Free energy of a sixteen-vertex model on the square lattice

Each edge of the infinite square lattice is empty (0) or carries a bond (1). A vertex has Boltzmann weight 3 with no bond; 2 with one bond; 1 with two bonds in line, three bonds or four bonds; and is otherwise forbidden. Bound κ = lim Z^(1/N), where Z sums these weights on a rectangle of N vertices, with the outgoing edges free. The free energy per vertex is −kT ln κ.

Bounds are rounded outwards (lower ones down, upper ones up). Gaps and percentages come from the printed numbers.

Let λₙ and μₙ be the growth factors of Z per row on an open strip and on a cylinder, with rows of n vertices. Building Z column by column instead uses a matrix S that is symmetric, because the weights are mirror symmetric. Rayleigh's principle for S, with half of a strip as trial vector, gives κ^(n−m) ≥ λₙ/λₘ for even m < n, and tr Sⁿ gives κⁿ ≤ μₙ for even n (Calkin–Wilf).

Each growth factor is the top eigenvalue of a transfer matrix T, in which a row stands for the n edges that lead to the next. Rows equivalent under spatial symmetry form one class. Entry (i, j) sums the weights of all rows of class j that can follow one of class i. Rows that are forbidden, or that nothing can follow, are left out.

With no vertices a row is one free edge, so λ₀ = 2.
Strip of 1, on 0, 1: T = [8 3; 3 4], so λ₁ = 6 + √13 ≈ 9.6056.
Strip of 2, on 00, 01, 11: T = [34 26 5; 13 21 6; 5 12 8] has the characteristic factor x³ − 63x² + 719x − 1595, so λ₂ ≈ 48.987.
Cylinder of 2, joined both ways round, on 00, 01, 11: T = [18 14 5; 7 13 3; 5 6 4] has the characteristic factor x³ − 35x² + 217x − 315, so μ₂ ≈ 27.534.
Strip of 3, on 000, 001, 010, 011, 101, 111: T = [144 110 59 46 21 9; 55 89 23 35 26 10; 59 46 64 48 9 9; 23 35 24 41 10 12; 21 52 9 20 32 12; 9 20 9 24 12 16], so λ₃ ≈ 252.53.
Cylinder of 3, on 000, 001, 011, 111: T = [76 93 39 9; 31 60 35 5; 13 35 26 6; 9 15 18 8] maps (41, 22, 12, 7) to (5693, 3046, 1657, 971), so 1657/12 ≤ μ₃ ≤ 5693/41. Numerically, μ₃ ≈ 138.60.
Strip of 4, on 0000, 0001, 0010, 0011, 0101, 0110, 0111, 1001, 1011, 1111: T = [610 466 498 194 190 109 86 89 74 17; 233 377 192 147 155 43 63 110 88 18; 249 192 381 145 147 104 79 37 56 15; 97 147 145 153 85 39 67 42 70 20; 95 155 147 85 145 40 63 46 66 18; 109 86 208 78 80 128 96 17 30 18; 43 63 79 67 63 48 82 18 38 24; 89 220 74 84 92 17 36 136 104 20; 37 88 56 70 66 15 38 52 84 24; 17 36 30 40 36 18 48 20 48 32] maps (116, 61, 62, 32, 32, 33, 17, 32, 17, 9) to (151668, 79261, 80608, 41965, 42096, 42914, 22305, 41437, 21933, 11614), so 21933/17 ≤ λ₄ ≤ 42096/32. Numerically, λ₄ ≈ 1304.1.
Cylinder of 4, on 0000, 0001, 0011, 0101, 0111, 1111: T = [322 524 228 106 100 17; 131 311 160 84 84 9; 57 160 127 46 70 10; 53 168 92 81 66 9; 25 84 70 33 61 12; 17 36 40 18 48 16] maps (47, 25, 13, 13, 7, 4) to (33344, 17728, 9458, 9438, 5089, 2853), so 17728/25 ≤ μ₄ ≤ 9458/13. Numerically, μ₄ ≈ 712.98.

Each eigenvalue lies between a Rayleigh quotient and the largest ratio (Tv)ᵢ/vᵢ of a positive vector (Collatz–Wielandt), and what follows uses those enclosures unrounded, or the exact values. The table takes the best m, and gives the least gap so far in ln κ over the estimated entropy, Δ ≈ 0.908 per vertex.
n | m | κ ≥ | κ ≤ | gap/Δ | time
1 | 0 | 4.8027 | – | – | <0.01 s
2 | 0 | 4.9491 | 5.2474 | 6.4% | <0.01 s
3 | 2 | 5.1549 | – | 2.0% | <0.01 s
4 | 2 | 5.1596 | 5.1674 | 0.17% | <0.01 s
5 | 4 | 5.1659 | – | 0.032% | <0.01 s
6 | 4 | 5.16606 | 5.16629 | 0.0049% | <0.01 s
7 | 6 | 5.166249 | – | 0.00087% | <0.01 s
8 | 6 | 5.1662534 | 5.1662598 | 0.00014% | <0.01 s
9 | 8 | 5.16625900 | – | 1.7×10⁻⁵% | <0.01 s
10 | 8 | 5.166259123 | 5.166259308 | 3.9×10⁻⁶% | <0.01 s
11 | 10 | 5.166259287 | – | 4.5×10⁻⁷% | <0.01 s

In ln κ, the row n = 4 lies 0.14% of Δ below the best lower bound and 0.024% above the best upper one, whereas the naive λ₄^(1/4) = 6.009 lies 17% above the upper.

Altogether 5.166259287 ≤ κ ≤ 5.166259308, so 1.6421488844 ≤ ln κ ≤ 1.6421488886. Averaging each vertex weight independently, like Pauling, gives κ ≈ 4 × 18/16 = 4.5000, whose logarithm lies 15% of Δ below the lower bound.